Stability against breakup of charges (+2, −1, +2, −2) of masses (1.5, 1.5, 1, 1) in a plane

Four point charges move in a continuous plane, with H = Σ pᵢ²/2mᵢ + Σᵢ<ⱼ qᵢqⱼ/rᵢⱼ and ħ = 1. Particles 1 to 4 have charges +2, −1, +2, −2 and masses 1.5, 1.5, 1, 1. E is the bottom of the spectrum, at zero total momentum. Labels such as 12 name groups of particles. Is there a bound state, and by how much?

All bounds are rounded outwards (lower ones down, upper ones up), with T and the required −V rounded up. Percentages come from the printed numbers and, except the first trial function's, are rounded down.

By the HVZ theorem the continuum starts at the lowest breakup into two fragments. A trial energy proves binding only against lower bounds on those. A fragment with no attraction counts as 0, and a pair with attraction −g/r and ν = 1/mᵢ + 1/mⱼ has −2g²/ν. Triples are bounded below by a verified local energy (Barta) or by their pairs. Upper bounds come from Gaussians or from their own breakups. Rounded outwards:
12: g = 2, ν = 4/3, energy −6
14: g = 4, ν = 5/3, energy −19.2
23: g = 2, ν = 5/3, energy −4.8
34: g = 4, ν = 2, energy −16
123: [−6.0120, −6.0000], not shown to be below its pair 12
124: [−19.2863, −19.2118], at least 0.061% below its pair 14
134: [−20.2999, −20.1482], at least 4.9% below its pair 14
234: [−16.0786, −16.0101], at least 0.063% below its pair 34

The breakups are:
fragments | their charges | energy
14 + 23 | 0, +1 | −24
12 + 34 | +1, 0 | −22
134 + 2 | +2, −1 | [−20.2999, −20.1482]
124 + 3 | −1, +2 | [−19.2863, −19.2118]
234 + 1 | −1, +2 | [−16.0786, −16.0101]
123 + 4 | +3, −2 | [−6.0120, −6.0000]
13 + 24 | +4, −3 | 0
The lowest is 14 + 23.

A first trial function is exp(−Σ aᵢⱼrᵢⱼ²), with a₁₂ = 0.024, a₁₄ = 9.0, a₂₃ = 2.2, a₃₄ = 0.042 and the rest zero. Its kinetic energy is Σaν ≈ (0.024 × 4/3 + 9.0 × 5/3 + 2.2 × 5/3 + 0.042 × 2) ≈ 18.78. Each ⟨1/r⟩ is √(2π/Ω), where Ω is the pair's resistance in a network of conductances aᵢⱼ: Ω₁₂ = 15.38, Ω₁₃ = 15.26, Ω₁₄ = 0.1109, Ω₂₃ = 0.4514, Ω₂₄ = 15.35, Ω₃₄ = 15.23. The potential energy is −2 × 0.6392 + 4 × 0.6417 − 4 × 7.527 − 2 × 3.731 + 2 × 0.6398 − 4 × 0.6423 ≈ −37.57. The total, about −18.79, is 22% short of −24.0000.

Sums of such Gaussians, with every aᵢⱼ locally optimized as a random search adds terms, under a growing cap on their widths, give in ball arithmetic the upper bounds U. Margins are relative, and rounded down.
Gaussians | U | margin below −24.0000 | seconds
1 | −18.82 | −21.6% | 0.04
3 | −22.72 | −5.34% | 0.2
8 | −23.95 | −0.209% | 0.3
20 | −25.4899 | 6.20% | 0.7
60 | −25.7755 | 7.39% | 1.8
200 | −25.8075 | 7.53% | 7.4

U first passes −24.0000 with 20 Gaussians. The system is bound, by at least 1.80. A separate splitting of H into triples gives E ≥ −29.449, so the binding energy is at most 5.45.

In the last trial state (⟨1/r⟩ is rounded so as to raise the energy, and ⟨r⟩ is uncertified):
pairs | qᵢqⱼ | ⟨1/r⟩ | ⟨r⟩ | ⟨r⟩ of the pair alone
12 | −2 | 4.3331 | 0.457 | 0.333
13 | +4 | 2.9729 | 0.512 | –
14 | −4 | 7.8445 | 0.279 | 0.208
23 | −2 | 4.3265 | 0.439 | 0.417
24 | +2 | 3.1999 | 0.502 | –
34 | −4 | 5.3022 | 0.418 | 0.250
Its potential energy is thus V ≤ −51.614, and its kinetic energy is found to be T ≤ 9.8050/m₁ + 3.8934/m₂ + 5.4055/m₃ + 11.271/m₄. For other masses the same state, best dilated, gives E ≤ −V²/(4T). That proves binding if it's below each breakup whose fragments don't have opposite charges, since a 1/r tail binds any that do. For example:
change | T | E ≤ | those breakups ≥ | verdict
m₁ × 0.8 | 27.443 | −24.268 | −22.255 (14 + 23) | bound
m₁ × 1.25 | 24.502 | −27.181 | −25.670 (14 + 23) | bound
m₂ × 0.8 | 26.458 | −25.172 | −23.564 (14 + 23) | bound
m₂ × 1.25 | 25.290 | −26.334 | −24.418 (14 + 23) | bound
m₃ × 0.8 | 27.161 | −24.520 | −23.374 (14 + 23) | bound
m₃ × 1.25 | 24.728 | −26.933 | −24.655 (14 + 23) | bound
m₄ × 0.8 | 28.627 | −23.264 | −21.496 (14 + 23) | bound
m₄ × 1.25 | 23.555 | −28.274 | −26.619 (14 + 23) | bound
At the original masses it's enough that −V ≥ 49.777 > √(4 × 25.809 × 24.0000). The repulsions add up to at most 18.30 and can only raise thresholds, so they could all be 10% stronger.